Free energy of the three-level solid-on-solid model on the kagome lattice

The infinite kagome lattice has sites A, B and C in each cell (x,y). The bonds are A–B, A–B(−1,0), A–C, A–C(0,−1), B–C, B–C(1,−1) and their translates, where a bare letter means cell 0. Each site has a height h = 0 to 2, with steps gᵢⱼ = |hᵢ − hⱼ|, and eᵢ is 1 at either wall (h = 0 or 2) and 0 between them. The Boltzmann weight has a factor (2/3)^gᵢⱼ for each bond and (4/3)^eᵢ for each site. Z sums these weights on a box of N sites with free boundaries. Bound p = lim (ln Z)/N, which is −βf per site.

Bounds are rounded outwards (lower ones down, upper ones up). Gaps and percentages come from the printed numbers.

Give the states 0, 1, 2 independent probabilities (2/7, 3/7, 2/7) on every site. By Gibbs–Bogoliubov, p is at least any state's entropy plus its mean log weight, here 1.07899 + (80/49) ln(2/3) + (4/7) ln(4/3), so p ≥ 0.5813.

Order the sites by y, then x, then letter, and write the weight as a product of one factor W per site, which depends on that site and on a few earlier ones, its shield. Summing over the last site turns its W into a number R(shield), and so on backwards, so each site multiplies Z by between min R and max R. Moving a positive factor from some sites in one W to their translates in another leaves p unchanged, and can make R more even. Each site is numbered 0, and its shield 1, 2, … is the first k of its list.
A: B(−1,0), C(0,−1), C(1,−1), C(−1,0), C(2,−1), C(−2,0), C(3,−1)
B: A, C(1,−1), C(2,−1), C(−1,0), C(3,−1), C(−2,0), C(4,−1)
C: B, A, C(−1,0), C(2,−1), C(−2,0), C(1,−1), C(3,−1)
Shield states are listed up to reflecting the heights.

With nothing moved, only the sites that interact with site 0 matter.
A: W = (2/3)^(g₀₁ + g₀₂) · (4/3)^e₀, so R(00) = 4/3 + 4/9 + 64/243 = 496/243, R(01) = R(10) = 8/9 + 2/3 + 32/81 = 158/81, R(02) = 2×16/27 + 4/9 = 44/27, R(11) = 2×16/27 + 1 = 59/27.
B: W = (2/3)^(g₀₁ + g₀₂) · (4/3)^e₀, so R(00) = 4/3 + 4/9 + 64/243 = 496/243, R(01) = R(10) = 8/9 + 2/3 + 32/81 = 158/81, R(02) = 2×16/27 + 4/9 = 44/27, R(11) = 2×16/27 + 1 = 59/27.
C: W = (2/3)^(g₀₁ + g₀₂) · (4/3)^e₀, so R(00) = 4/3 + 4/9 + 64/243 = 496/243, R(01) = R(10) = 8/9 + 2/3 + 32/81 = 158/81, R(02) = 2×16/27 + 4/9 = 44/27, R(11) = 2×16/27 + 1 = 59/27.
Hence 44/27 × 44/27 × 44/27 ≤ e^(3p) ≤ 59/27 × 59/27 × 59/27, and 0.488 ≤ p ≤ 0.782.

At k = 2, move factors from 2 of B to 0 of C; 2 of C to 0 of A; 1 of C to 0 of B; 1,2 of A to 0,2 of B and 1,2 of C to 0,1 of B.
A: W = (2/3)^(g₀₁ + g₀₂) · (4/3)^e₀ · (11/12)^e₀ · (9/8)^g₁₂, so R(00) = 11/9 + 4/9 + 176/729 = 1391/729, R(01) = R(10) = 11/12 + 3/4 + 11/27 = 56/27, R(02) = 2×11/16 + 9/16 = 31/16, R(11) = 2×44/81 + 1 = 169/81.
B: W = (2/3)^(g₀₁ + g₀₂) · (4/3)^e₀ · (9/7)^e₂ · (11/12)^e₀ · (8/9)^g₀₂ · (9/10)^g₀₁, so R(00) = 1.571 + 0.457 + 0.199 = 2.227, R(01) = 0.724 + 0.600 + 0.261 = 1.585, R(02) = 0.552 + 0.457 + 0.566 = 1.575, R(10) = 0.943 + 0.762 + 0.331 = 2.036, R(11) = 2×0.4346 + 1 ≈ 1.869.
C: W = (2/3)^(g₀₁ + g₀₂) · (4/3)^e₀ · (7/9)^e₀ · (12/11)^(e₁ + e₂) · (10/9)^g₁₂, so R(00) = 1.234 + 0.529 + 0.244 = 2.007, R(01) = R(10) = 0.8380 + 0.8081 + 0.3724 ≈ 2.019, R(02) = 2×0.677 + 0.653 = 2.007, R(11) = 2×0.461 + 1 = 1.922.
Hence, rounding outwards, 1391/729 × 1.574 × 1.921 ≤ e^(3p) ≤ 169/81 × 2.228 × 2.019, and 0.584 ≤ p ≤ 0.747.

At k = 3, move factors from 1 of A to 0 of B; 1 of B to 0 of A; 2 of B to 0 of C; 1,2 of A to 0,2 of B; 1,2 of B to 0,3 of A and 1,2 of C to 0,1 of B.
A: W = (2/3)^(g₀₁ + g₀₂) · (4/3)^e₀ · (16/15)^e₁ · (16/17)^e₀ · (14/13)^g₁₂ · (13/15)^g₀₃, so R(000) = 1.948, R(001) = 1.863, R(002) = 1.0054 + 0.4109 + 0.2644 ≈ 1.681, R(010) = 1.946, R(011) = 0.833 + 0.766 + 0.370 = 1.969, R(012) = 1.813, R(020) = R(022) = 1.685, R(021) = 1.746, R(100) = 1.824, R(101) = 1.846, R(102) = 1.699, R(110) = 1.843, R(111) = 1.967.
B: W = (2/3)^(g₀₁ + g₀₂) · (4/3)^e₀ · (15/16)^e₀ · (17/16)^(e₁ + e₂) · (13/14)^g₀₂ · (15/13)^g₁₂ · (9/10)^g₀₁, so R(000) = R(001) = R(002) = 1.411 + 0.419 + 0.195 = 2.025, R(010) = R(011) = R(012) = 0.9487 + 0.7356 + 0.3415 ≈ 2.026, R(020) = R(021) = R(022) = 0.7200 + 0.5583 + 0.6763 ≈ 1.955, R(100) = R(101) = R(102) = 0.9195 + 0.7589 + 0.3524 ≈ 2.031, R(110) = R(111) = 2×0.4643 + 1 ≈ 1.929.
C: W = (2/3)^(g₀₁ + g₀₂) · (4/3)^e₀ · (16/17)^e₀ · (10/9)^g₁₂, so R(000) = R(001) = R(002) = 1.255 + 0.444 + 0.248 = 1.947, R(020) = R(021) = R(022) = 2×0.6886 + 0.5487 ≈ 1.926, R(110) = R(111) = 2×0.5577 + 1 ≈ 2.115, and otherwise R = 2.083.
Hence, rounding outwards, 1.680 × 1.928 × 1.925 ≤ e^(3p) ≤ 1.969 × 2.031 × 2.116, and 0.610 ≤ p ≤ 0.712.

Next, arbitrary moved factors are optimized for each side separately, the lower one by a local search. The upper bound is then the Markov entropy decomposition, which replaces the entropy per site by that of a site given its shield. Gaps are relative to Δ = p − 0.5696, the gain over uniformly random states, which is 0.0974 at the midpoint of the best bounds.
k | shield states | p ≥ | p ≤ | gap/Δ | time
2 | 15 | 0.634 | 0.707 | 75% | 0.1 s
3 | 42 | 0.660 | 0.674 | 14% | 0.2 s
4 | 123 | 0.6632 | 0.6709 | 7.9% | 0.3 s
5 | 366 | 0.6656 | 0.6685 | 3.0% | 0.3 s
6 | 1,095 | 0.66647 | 0.66746 | 1.0% | 2 s
7 | 3,282 | 0.66685 | 0.66708 | 0.24% | 22 s

Adding C(1,−1) for A, C(2,−1) for B and C(−1,0) for C at k = 3 divides the gap by 5.2, while adding C(−1,0) for A, C(−1,0) for B and C(2,−1) for C at k = 4 removes 45% of it. The Bethe approximation, 0.6535, lies 14% of Δ below the best lower bound. At k = 5, the upper bound is 0.782 with nothing moved, 0.7339 with one-site factors, 0.6690 with pairs and 0.6685 with triples, as with all factors.

The local distribution that attains the k = 7 upper bound has, uncertified, ⟨gᵢⱼ⟩ = 0.629 and ⟨eᵢ⟩ = 0.657, against 0.816 and 0.571 in the product state. With the weight (4/3)^(eᵢ) changed to w^(eᵢ), w = 80/63 gives p ≤ 0.63549 and w = 7/5 gives p ≤ 0.69961. As p is convex in ln w, with slope ⟨eᵢ⟩, chords to p ≥ 0.66685 prove 0.642 ≤ ⟨eᵢ⟩ ≤ 0.672, averaged over sites.